A nuclear rotor with a frozen quasiparticle at spin 13/2: bounds from sums of squares

A rigid core with rotational constants a_k = 6, 1, 3 carries a fixed angular momentum j = (0, 0, 13/2). Its energy is Σ a_k (S_k − j_k)², less the constant 126.75. On the 14 states of S = 13/2, with [S_x, S_y] = iS_z,
H = 6 S_x² + S_y² + 3 S_z² − 39 S_z.
Bound the lowest eigenvalue E.

Bounds are rounded outwards (lower ones down, upper ones up). Gaps and percentages come from the printed numbers, unless stated otherwise.

A coherent state along the unit vector n has ⟨S_x²⟩ = 39 n_x² + 3.25, so ⟨H⟩ = 234 n_x² + 39 n_y² + 117 n_z² − 253.5 n_z + 32.5. At n = (0, 0, 1), E ≤ −104.00. At the unrounded minimum the curvatures of ⟨H⟩/S are 15.00 and 75.00, so harmonic fluctuations would lower its −104.000 by (√75.00 − √15.00)²/4, to −109.729 (uncertified). With m the projection on the unrounded best n, the states m = 11/2 and 9/2 lie 45.0 and 89.0 above m = 13/2, and |⟨13/2|H|9/2⟩| ≈ 22.1. Mixing m ≥ 9/2 gives E ≤ −109.176, m ≥ 5/2 gives E ≤ −109.846 and m ≥ −3/2 gives E ≤ −109.908.

Berezin–Lieb. H is an integral over coherent-state projectors, which resolve the identity, of a function found by S_x → 7.5 n_x and S_x² → 7.5·8 n_x² − 3.75. So E is at least that function's minimum on the sphere. The function is 360 n_x² + 60 n_y² + 180 n_z² − 292.5 n_z − 37.5. Adding −36 (n² − 1) and completing squares, E ≥ −37.5 + 36 − 146.25²/144 ≥ −150.04.

Real squares. Adding −0.2 times the Casimir S_x² + S_y² + S_z² = 48.75 gives H − 9.75 = 5.8 S_x² + 0.8 S_y² + 2.8 S_z² − 39 S_z. Completing each square, E ≥ 9.75 − 19.5²/2.8 ≥ −126.06. Equality would need the sharp values S_x = 0, S_y = 0 and S_z ≈ 6.96, against ΔS_x ΔS_y ≥ |⟨S_z⟩|/2 ≈ 3.48.

Complex squares are positive too, and bring in the commutators:
A = 5.9 S_x + 2.3 iS_y, A†A = 34.81 S_x² + 5.29 S_y² − 13.57 S_z,
B = 2.9 S_z − 18.35, B†B = 8.41 S_z² − 106.43 S_z + 336.7225.
With −0.1 times the Casimir,
H − 4.875 = 5.9 S_x² + 0.9 S_y² + 2.9 S_z² − 39 S_z = A†A/5.9 + B†B/2.9 + r S_y² − 18.35²/2.9,
where r = 0.9 − 2.3²/5.9 ≈ 0.0034 > 0. So E ≥ 4.875 − 18.35²/2.9 ≥ −111.24.

Diagonalization gives E ≤ −109.90814, which is about 5.91 below the best coherent state's −104.000. Gaps are shares of that 5.91. The ground state's unrounded moments give ⟨A†A/5.9⟩ ≈ 0.34, ⟨B†B/2.9⟩ ≈ 0.96 and ⟨r S_y²⟩ ≈ 0.022. The harmonic estimate is too high by 3.0%. The best sums of squares of polynomials of degree d in the spin give these bounds, beside the (uncertified) moments of their dual solutions. Each row has its own certificate, which isn't printed, so d = 1 can beat the rounded squares above.
d | operators | E ≥ | gap | ⟨S_x²⟩ | ⟨S_y²⟩ | ⟨S_z²⟩ | ⟨S_z⟩ | time
1 | 4 | −111.20369 | 22% | 1.24 | 7.99 | 39.53 | 6.29 | 20 ms
2 | 9 | −109.90828 | 0.0024% | 1.52 | 6.63 | 40.60 | 6.35 | 60 ms
exact | – | −109.90815 | – | 1.52 | 6.63 | 40.60 | 6.35 | –

For other spins, with the linear terms multiplied by S/6.5, the energy, that scale and each method's gap are below. The row S = 13/2 uses the figures above, and the others unrounded ones.
S | E ≤ | scale | Berezin–Lieb | real squares | d = 1 | d = 2
3 | −18.87 | 2.38 | 805% | 315% | 48% | ≤0.01%
13/2 | −109.90 | 5.91 | 679% | 273% | 22% | 0.0024%
13 | −474.13 | 12.6 | 624% | 254% | 11% | ≤0.01%
26 | −1963.22 | 26.2 | 596% | 244% | 5.6% | ≤0.01%